Temple and Schur bounds for Fe₃ as a sulfide-bridged triangle

Sites 1, 2 are Fe³⁺ (s = 5/2); site 3 is Fe²⁺ (s = 2). H = Σ J Sᵢ·Sⱼ over 3 bonds (model values, cm⁻¹):
J = 280 on 1–2
J = 150 on 1–3
J = 100 on 2–3
Bound E(S), the lowest energy of total spin S, and find the ground state's spin.

Bounds are rounded outwards (lower ones down, upper ones up), and the terms of Schur's sum are rounded up. Errors and differences come from the printed numbers.

With S(…) summing spins, H is H₀ = 280 S₁·S₂ + 100 S(1,2)·S₃ plus V = 50 S₁·S₃. If S(1,2) has spin a, H₀ has Kambe's levels ε = 90 a(a+1) + 50 S(S+1) − 2750. Also 50 S₁·S₃ ≥ −50×2×(5/2 + 1) = −350.

By Weyl, a sector's nth level is at least its nth ε − 350; ρ is this bound for n = 2. Its first Kambe state has ⟨H⟩ = η ≥ E, where each bond of V adds J × projection factors × the dot product of the groups it joins. V's squared elements w to other states follow from 6j symbols, and only nonzero ones are listed. Temple gives E ≥ η − Σw/(ρ − η) if η < ρ. The Schur complement gives E ≥ L if L < ρ and Σ w/(ε − 350 − L) ≤ η − L.

S = 1, 3 multiplets: a = 1 at ε = −2470, 2 at −2110, 3 at −1570.
  η = −2470 + 50×(1/2)×(−3) = −2545, and ρ = −2460.
  To a = 2 at −2110: w = 50²×24/5 = 12000
  Temple: E ≥ −2545 − 12000/85 ≥ −2686.2.
  Schur: L = −2620.1 works, as 12000/160.1 ≤ 74.954 ≤ 75.1.

S = 2, 5 multiplets: a = 0 at ε = −2450, 1 at −2270, 2 at −1910, 3 at −1370, …
  η = −2450 + 0 = −2450, and ρ = −2620.
  To a = 1 at −2270: w = 50²×35/2 = 43750
  Temple fails, as η ≥ ρ.
  Schur: L = −2760.8 works, as 43750/140.8 ≤ 310.73 ≤ 310.8.

S = 0, 1 multiplet: a = 2 at ε = −2210.
  η = −2210 + 50×(1/2)×(−6) = −2360, which is E.

Diagonalization certifies −2580.59 ≤ E(1) ≤ −2580.58. Errors from that upper end, relative to η − E ≈ −2545 + 2580.58 = 35.58, with Schur and Ritz keeping the lowest Kambe states exactly:
  Weyl: ≥ −2820 (673%)
  Temple: ≥ −2686.2 (297%)
  1 state: ≥ −2620.1 (111%), ≤ −2545 (100%)
  2 states: ≥ −2580.77 (0.53%), ≤ −2579.80 (2.2%)
With the true second level, about −2213.96, in place of ρ, Temple's formula would give −2545 − 12000/331.04 ≈ −2581.25, an error of 1.9%.

For other spins Weyl gives E(3) ≥ −2320 from a = 1, E(4) ≥ −1560 from a = 2, E(5) ≥ −520 from a = 3, and no less for the rest. That leaves S = 1 and 2 open. With every sector diagonalized, E(2) ≤ −2611.59 and any other spin has E ≥ −2580.59, so 2 is lowest, by at least 31 cm⁻¹.